Handy–Bessis bounds for a planar rotor in the potential −6 cos φ − 6 cos 2φ + 15 cos 3φ + 2 cos 4φ

A planar rotor has H = n² + V in units of its rotational constant, with V = −6 cos φ − 6 cos 2φ + 15 cos 3φ + 2 cos 4φ and n = −i d/dφ on functions of period 2π. V has local minima of −17.7 at φ ≈ ±0.895; a local minimum of −13.0 at φ = π; a local maximum of 5.00 at φ = 0; local maxima of 20.5 at φ ≈ ±2.01. Bound the lowest level, E₀.

Bounds, including derived ones, are rounded outwards (lower ones down, upper ones up). Widths come from the printed numbers, and keep two significant digits.

The lowest state has no node, so cₜ = ∫ψ cos tφ dφ are the moments of a positive measure. For a test function h, (H − E)h = R with
  R = −h″ + (−6 cos φ − 6 cos 2φ + 15 cos 3φ + 2 cos 4φ − E)h.
At E = E₀, ∫Rψ dφ = 0. Taking h = cos tφ gives
  cₜ₊₄ + 7.5cₜ₊₃ − 3cₜ₊₂ − 3cₜ₊₁ + [t² − E]cₜ − 3cₜ₋₁ − 3cₜ₋₂ + 7.5cₜ₋₃ + cₜ₋₄ = 0
With c₀ = 1, in terms of E, c₁, c₂ and c₃,
  c₄ = 0.5E + 3c₁ + 3c₂ − 7.5c₃
  c₅ = 3 − 3.75E − 20.5c₁ + Ec₁ − 27c₂ + 58.25c₃
  c₆ = −19.5 + 29.625E + 158.25c₁ − 7.5Ec₁ + 206.5c₂ + Ec₂ − 456.375c₃
  c₇ = (2364 − 3711E − 19798c₁ + 948Ec₁ − 25884c₂ − 120Ec₂ + 57057c₃ + 16Ec₃)/16
  c₈ = (−37076 + 57893E + 16E² + 308418c₁ − 14748Ec₁ + 404052c₂ + 1992Ec₂ − 890139c₃ − 480Ec₃)/32

Their Toeplitz matrix must be positive. Where that fails, some h has R > 0, which the integral above forbids at E₀. At E = −10.8,
  h = 16.4 − 25.4 cos φ + 20 cos 2φ − 14 cos 3φ + 6 cos 4φ − 3 cos 5φ + cos 6φ
  h″ = 25.4 cos φ − 80 cos 2φ + 126 cos 3φ − 96 cos 4φ + 75 cos 5φ − 36 cos 6φ
  R = 94.32 − 161.92 cos φ + 105.8 cos 2φ − 41.9 cos 3φ − 8.9 cos 4φ + 38.2 cos 5φ − 47.2 cos 6φ + 37 cos 7φ − 19.5 cos 8φ + 4.5 cos 9φ + cos 10φ
R is positive, with minimum 0.28 at φ ≈ ±1.39. As h > 0 too, the local energy E + R/h exceeds E, and E₀ > −10.8 (Barta).
At E = −10.5,
  h = 297 + 110 cos φ + 40 cos 2φ − 230 cos 3φ − 80 cos 4φ − 40 cos 5φ + 30 cos 6φ + 20 cos 7φ + cos 8φ
  h″ = −110 cos φ − 160 cos 2φ + 2070 cos 3φ + 1280 cos 4φ + 1000 cos 5φ − 1080 cos 6φ − 980 cos 7φ − 64 cos 8φ
  R = 863.5 − 847 cos φ − 7 cos 2φ + 235 cos 3φ + 50 cos 4φ − 222.5 cos 5φ + 7 cos 6φ + 387 cos 7φ − 455.5 cos 8φ + 122 cos 9φ + 177 cos 10φ + 27.5 cos 11φ + cos 12φ
R is positive, with minimum 18 at φ ≈ ±0.872. Also h > 0, so E₀ > −10.5.
At E = −9.5,
  h = −220 − 1450 cos φ + 620 cos 2φ + 230 cos 3φ + 570 cos 4φ − 50 cos 5φ − 100 cos 7φ − cos 8φ
  h″ = 1450 cos φ − 2480 cos 2φ − 2070 cos 3φ − 9120 cos 4φ + 1250 cos 5φ + 4900 cos 7φ + 64 cos 8φ
  R = 2695 − 3000 cos φ + 1010 cos 2φ + 335 cos 3φ + 69 cos 4φ − 632.5 cos 5φ + 1088 cos 6φ − 1192 cos 7φ + 421.5 cos 8φ + 253 cos 9φ − 747 cos 10φ − 107.5 cos 11φ − cos 12φ
R is positive, with minimum 8.8 at φ ≈ ±1.16. Here h changes sign at φ ≈ ±1.81. Kept only where h < 0, so that hR < 0, the test function is a trial state of energy below E, so E₀ < −9.5.
The table has the best bounds found as more moments are used, each with an exactly checked h. Diagonalization guides the search for E. The interval's width is relative to the first excitation energy, E₁ − E₀ ≈ 0.247.

moments up to | largest parity block | E₀ | width | seconds
harmonic 4 | 3 | [−17.75, 20.69] | 160 | 0.02
harmonic 6 | 4 | [−17.38, 6.25] | 96 | 0.02
harmonic 8 | 5 | [−12.62, 2.38] | 61 | 0.03
harmonic 10 | 6 | [−10.53, −5.33] | 21 | 0.03
harmonic 12 | 7 | [−10.31, −9.62] | 2.8 | 0.03
harmonic 14 | 8 | [−9.991, −9.937] | 0.22 | 0.04
harmonic 16 | 9 | [−9.976, −9.951] | 0.10 | 0.05
harmonic 20 | 11 | [−9.96363, −9.96329] | 0.0014 | 0.08
harmonic 24 | 13 | [−9.9634602, −9.9634581] | 8.5×10⁻⁶ | 0.1
harmonic 28 | 15 | [−9.963459150, −9.963459144] | 2.4×10⁻⁸ | 0.2

E₀ is concave in the coefficient of cos 3φ in V, with slope ⟨cos 3φ⟩. The same method gives E₀ ≥ −9.90325946 at 14.9 and E₀ ≥ −10.02393296 at 15.1. The chords to E₀ ≤ −9.963459144 at 15 put ⟨cos 3φ⟩ in [−0.6048, −0.6019], and diagonalization gives −0.6034.

Let E* be the lowest level for V = −6 cos φ − 6 cos 2φ + 7.5 cos 3φ + 2 cos 4φ. With test functions h,
  R = −h″ + (−6 cos φ − 6 cos 2φ + 7.5 cos 3φ + 2 cos 4φ − E)h
  cₜ₊₄ + 3.75cₜ₊₃ − 3cₜ₊₂ − 3cₜ₊₁ + [t² − E]cₜ − 3cₜ₋₁ − 3cₜ₋₂ + 3.75cₜ₋₃ + cₜ₋₄ = 0
  c₄ = 0.5E + 3c₁ + 3c₂ − 3.75c₃
  c₅ = (48 − 30E − 148c₁ + 16Ec₁ − 192c₂ + 257c₃)/16
  c₆ = (−528 + 546E + 2748c₁ − 240Ec₁ + 3136c₂ + 64Ec₂ − 4383c₃)/64
At E = −7.3,
  h = 23.2 − 3 cos φ + 14 cos 2φ − 10 cos 3φ − 4 cos 5φ + cos 6φ
  h″ = 3 cos φ − 56 cos 2φ + 90 cos 3φ + 100 cos 5φ − 36 cos 6φ
  R = 98.86 − 128.6 cos φ + 46.75 cos 2φ − 9.25 cos 3φ + 32.15 cos 4φ − 52.7 cos 5φ + 31.8 cos 6φ − cos 7φ − 18 cos 8φ − 0.25 cos 9φ + cos 10φ
R is positive, with minimum 0.66 at φ ≈ ±0.775. Also h > 0, so E* > −7.3.
At E = −6,
  h = 19 − 88 cos φ + 31 cos 2φ − 10 cos 3φ + 10 cos 4φ + 4 cos 5φ − cos 6φ
  h″ = 88 cos φ − 124 cos 2φ + 90 cos 3φ − 160 cos 4φ − 100 cos 5φ + 36 cos 6φ
  R = 257.5 − 381.25 cos φ + 175 cos 2φ + 29.75 cos 3φ − 144 cos 4φ + 155.25 cos 5φ − 90.5 cos 6φ + 18.5 cos 7φ + 28 cos 8φ + 0.25 cos 9φ − cos 10φ
R is positive, with minimum 0.16 at φ ≈ ±1.12. Here h changes sign at φ ≈ ±1.60, so E* < −6.
Moments up to harmonic 28 put E* in [−6.691520693, −6.691520692], and E* − E₀ in [3.271938451, 3.271938458].